Ground-state bootstrap of a soft mode with three components

On the whole of ℝ³, with ħ = 1, H = ½(p_x² + p_y² + p_z²) + V and
  V = 2(x² + y² + z²) + 0.1(x² + y² + z²)² + (x²y² + x²z² + y²z²) + 0.25(x + y + z) − 0.5x.
Bound the ground energy E₀ on both sides.

Bounds, including derived ones, are rounded outwards (lower ones down, upper ones up). Widths, growth factors and percentages come from the printed numbers, and keep two significant digits.

Expanded, V = 0.1x⁴ + 1.2x²y² + 1.2x²z² + 0.1y⁴ + 1.2y²z² + 0.1z⁴ + 2x² + 2y² + 2z² − 0.25x + 0.25y + 0.25z. The ground state is invariant under (y, z) → (z, y) and (x, y) → (−y, −x). The partial derivatives of V are
  V_x = 0.4x³ + 2.4xy² + 2.4xz² + 4x − 0.25
  V_y = 2.4x²y + 0.4y³ + 2.4yz² + 4y + 0.25
  V_z = 2.4x²z + 2.4y²z + 0.4z³ + 4z + 0.25
Stationarity, ⟨[H, O]⟩ = 0, gives
  O = xp_x: ⟨p_x²⟩ = 0.4⟨x⁴⟩ + 2.4⟨x²y²⟩ + 2.4⟨x²z²⟩ + 4⟨x²⟩ − 0.25⟨x⟩
  O = p_x: 0.4⟨x³⟩ + 2.4⟨xy²⟩ + 2.4⟨xz²⟩ + 4⟨x⟩ − 0.25 = 0
So E₀ = ⟨ε⟩, with ε = 0.3x⁴ + 3.6x²y² + 3.6x²z² + 0.3y⁴ + 3.6y²z² + 0.3z⁴ + 4x² + 4y² + 4z² − 0.375x + 0.375y + 0.375z.

Every state has ⟨O†O⟩ ≥ 0, and the ground state also has ⟨O†[H, O]⟩ ≥ 0, as O cannot lower its energy. For O = ∂_x + W, with a polynomial W, these are ⟨P⟩ ≥ 0 and ⟨N⟩ ≥ 0, where
  P = xV_x + W² − W_x, N = ½V_xx − 2WV_x + 0.5|∇W|², and likewise in the other variables.

From below:
  O = ∂_x − 0.1 + 2.1x: P₁ = 0.4x⁴ + 2.4x²y² + 2.4x²z² + 8.41x² − 0.67x − 2.09
  O = ∂_y + 0.1 + 2.1y: P₂ = 2.4x²y² + 0.4y⁴ + 2.4y²z² + 8.41y² + 0.67y − 2.09
  O = ∂_z + 0.1 + 2.1z: P₃ = 2.4x²z² + 2.4y²z² + 0.4z⁴ + 8.41z² + 0.67z − 2.09
  ε − 0.5P₁ − 0.5P₂ − 0.5P₃ = 0.1x⁴ + 1.2x²y² + 1.2x²z² + 0.1y⁴ + 1.2y²z² + 0.1z⁴ − 0.205x² − 0.205y² − 0.205z² − 0.04x + 0.04y + 0.04z + 3.135
This is 2.98 plus a sum of squares, whose exact Gram matrix has size 10.
Hence E₀ ≥ 2.98.

From above:
  O = ∂_x + 2.4x: N₄ = −1.92x⁴ − 11.52x²y² − 11.52x²z² − 18.6x² + 1.2y² + 1.2z² + 1.2x + 4.88
  O = ∂_y + 2.4y: N₅ = −11.52x²y² − 1.92y⁴ − 11.52y²z² + 1.2x² − 18.6y² + 1.2z² − 1.2y + 4.88
  O = ∂_z + 2.4z: N₆ = −11.52x²z² − 11.52y²z² − 1.92z⁴ + 1.2x² + 1.2y² − 18.6z² − 1.2z + 4.88
  −ε − 0.23N₄ − 0.23N₅ − 0.23N₆ − 0.02V_x + 0.02V_y + 0.02V_z = 0.1416x⁴ + 1.6992x²y² + 1.6992x²z² + 0.1416y⁴ + 1.6992y²z² + 0.1416z⁴ − 0.008x³ + 0.048x²y + 0.048x²z − 0.048xy² − 0.048xz² + 0.008y³ + 0.048y²z + 0.048yz² + 0.008z³ − 0.274x² − 0.274y² − 0.274z² + 0.019x − 0.019y − 0.019z − 3.3522
This is −3.51 plus a sum of squares, whose exact Gram matrix has size 10.
Hence E₀ ≤ 3.51.

Give weight 1 to x, y and z and weight 2 to each momentum. Both conditions, for all O up to a total weight, and stationarity, for products of two such O, form a semidefinite program in the moments. Its least and greatest ⟨H⟩ bound E₀, and its duals are checked exactly. The width between the bounds is relative to the zero-point energy, E₀ − min V ≈ 3.24.

constraints | free moments | lower | upper | width | seconds
⟨V⟩ with position moments only | 10 | −0.0234 | none | — | 0.03
weight 2, without ⟨O†[H, O]⟩ ≥ 0 | 9 | 3.03 | none | — | 0.04
weight 2 (13 operators) | 13 | 3.03 | 3.48 | 0.14 | 0.07
weight 3 (32 operators) | 34 | 3.22003 | 3.2258 | 0.0018 | 0.3
weight 4 (71 operators) | 62 | 3.22030244 | 3.220320 | 5.4×10⁻⁶ | 2
weight 5 (140 operators) | 118 | 3.22030310 | 3.22030312 | 6.2×10⁻⁹ | 18

Trial states give E₀ ≤ 3.2242 (Hartree product) and E₀ ≤ 3.22030311 (24 oscillator states a variable). The bootstrap's upper bound passes the first at weight 4.

With constraints left out at weight 3, each bound's distance from the opposite end of the best interval, [3.22030310, 3.22030311], grows by the factor in brackets:

restriction | lower | upper
momenta appear in no product | 3.2187 (×5.9) | 3.40 (×33)
no O above weight 2 mixes three variables | 3.22003 (×1.0) | 3.2258 (×1.0)
⟨O†O⟩ only without momenta | 1.83 (×5100) | 3.41 (×35)
⟨O†[H, O]⟩ ≥ 0 only to weight 2, stationarity kept | 3.03 (×700) | 3.48 (×47)
⟨O†O⟩ only to weight 2 | 3.03 (×700) | 3.48 (×47)

The same constraints bound other means. The further columns are uncertified.

mean of | certified at weight 3 | a loose optimum at weight 2, without ⟨O†[H, O]⟩ ≥ 0 | Hartree product state
x | [0.04723, 0.04797] | 0.046 | 0.047
x² | [0.2192, 0.2205] | 0.24 | 0.22
xy | [−0.00242, −0.00175] | −0.0018 | −0.0022
x⁴ | [0.1444, 0.1514] | 0.18 | 0.14
p_x² | [1.1492, 1.1526] | 1.04 | 1.15

The covariance of x and y is in [−0.00019, 0.00056], which leaves its sign open. A Gaussian with variances 0.22, 0.22 and 0.22, centred at (0.05, −0.05, −0.05), gives E₀ ≤ 3.22482, above the best upper bound by 0.14% of the zero-point energy. The harmonic approximation min V + ½Σω, with min V ≈ −0.023 and ω ≈ 2.00, 2.00, 2.02, gives 2.987, which is provably too low.